Bottom of the lowest band, from local energies, in a rectangular lattice with plane group pm

A particle in the infinite continuum has H = −∇² + V, where

V = −1.5 C₁ − 0.8 C₂ − 1.5 C₃
C₁ = cos x
C₂ = sin y
C₃ = cos x cos y

The coordinates are the phases bᵢ·r of the cell's reciprocal basis, so ∇² = ∂x² + 2∂y², with energies in units of ħ²b₁²/2m. Reciprocal vectors G = (h, j) have integer entries, and |G|² = h² + 2j². Bound the least energy E₀, which is measured from V's mean.

Bounds are rounded outwards (lower ones down, upper ones up). Percentages come from the printed numbers.

Term by term V ≥ −(1.5×1 + 0.8×1 + 1.5×1) = −3.8, and subdividing the cell proves V ≥ v = −3.21. To improve on E₀ ≥ −3.21, write H = (∇ + ∇S)†·(∇ + ∇S) + ε, with S real and periodic. Here ε = V + ∇²S − |∇S|² is the local energy of exp(−S). The first term is nonnegative and annihilates exp(−S), so min ε ≤ E₀ ≤ max ε (Barta).

Build S from C₁, C₂ and C₃. Each symmetrized wave C below has −∇²C = tC, so its coefficient in ∇Cᵢ·∇Cⱼ is that in CᵢCⱼ times (tᵢ + tⱼ − t)/2.

wave | t | size at most
C₁ | 1 | 1
C₂ | 2 | 1
C₃ | 3 | 1
C₄ = cos y | 2 | 1
C₅ = cos x sin y | 3 | 1
C₆ = cos 2x | 4 | 1
C₇ = cos 2x cos y | 6 | 1
C₈ = cos 2y | 8 | 1
C₉ = cos x sin 2y | 9 | 1
C₁₀ = cos 2x cos 2y | 12 | 1

C₁² = 1/2 + (1/2) C₆, so |∇C₁|² = 1/2 − (1/2) C₆
C₁C₂ = C₅, so ∇C₁·∇C₂ = 0
C₁C₃ = (1/2) C₄ + (1/2) C₇, so ∇C₁·∇C₃ = (1/2) C₄ − (1/2) C₇
C₂² = 1/2 − (1/2) C₈, so |∇C₂|² = 1 + C₈
C₂C₃ = (1/2) C₉, so ∇C₂·∇C₃ = −C₉
C₃² = 1/4 + (1/4) C₆ + (1/4) C₈ + (1/4) C₁₀, so |∇C₃|² = 3/4 + (1/4) C₆ − (1/4) C₈ − (3/4) C₁₀

For S = s₁C₁ + s₂C₂ + s₃C₃, ε has mean −0.5 s₁² − s₂² − 0.75 s₃², and its terms include C₁ times −1.5 − s₁, C₂ times −0.8 − 2 s₂ and C₃ times −1.5 − 3 s₃.

The coefficients −1.5, −0.4 and −0.5 would make ∇²S cancel V. Tuned for a term-by-term estimate, S = −0.25 C₁ − 0.25 C₂ − 0.5 C₃ gives
ε = −0.28125 − 1.25 C₁ − 0.3 C₂ − 0.125 C₄ − 0.03125 C₆ + 0.125 C₇ + 0.25 C₉ + 0.1875 C₁₀.
The waves add up to at most 2.269 in size, so E₀ ≥ −2.56.

Tuned for the true minimum, S = −0.59 C₁ − 0.26 C₂ − 0.39 C₃ gives
ε = −0.355725 − 0.91 C₁ − 0.28 C₂ − 0.33 C₃ − 0.2301 C₄ + 0.136025 C₆ + 0.2301 C₇ − 0.029575 C₈ + 0.2028 C₉ + 0.114075 C₁₀.
At (0, π/2), ε ≈ −1.49, and subdivision proves −1.50 ≤ ε ≤ 1.4 everywhere.

Since min ε is concave in S, it can be maximized numerically, and then proved by subdivision. The listed waves join S in order of their terms' sizes in the last ε above. The shortfall is measured from the upper end of −1.1174 ≤ E₀ ≤ −1.1173, which Ritz's method and a Schur complement give in 475 fully symmetric functions (the ground state is positive, so it has that symmetry).

waves in S | rounded coefficients of C₁, C₂, C₃ | E₀ ≥ | relative shortfall | time
C₁, C₂ and C₃ | −0.59, −0.26, −0.39 | −1.50 | 34% | 36 ms
+ C₄, C₇ | −0.83, −0.26, −0.38 | −1.33 | 19% | 52 ms
+ C₆, C₉, C₁₀ | −1.0, −0.31, −0.29 | −1.23 | 10% | 61 ms
+ C₅, C₈ | −0.96, −0.29, −0.30 | −1.205 | 7.8% | 0.1 s
+ 10 more from the previous row's ε | −1.0, −0.30, −0.37 | −1.156 | 3.5% | 0.2 s
+ 20 more from the previous row's ε | −1.1, −0.31, −0.40 | −1.139 | 1.9% | 0.7 s

The dual of the first row minimizes the energy over densities subject only to the uncertainty relation ⟨−∇²⟩ ≥ (1/4) ⟨C₁⟩²/⟨1/2 − (1/2) C₆⟩ and those for other mixtures of C₁, C₂ and C₃. These means are uncertified:

mean of | relaxed density | ground state
C₁ | 0.76 | 0.74
C₂ | 0.36 | 0.30
C₃ | 0.41 | 0.32
−∇² | 0.56 | 0.71

Second-order perturbation theory gives −1.5²×(1/2)/1 − 0.8²×(1/2)/2 − 1.5²×(1/4)/3 ≈ −1.473, which is provably too low, by about 32% of |E₀|.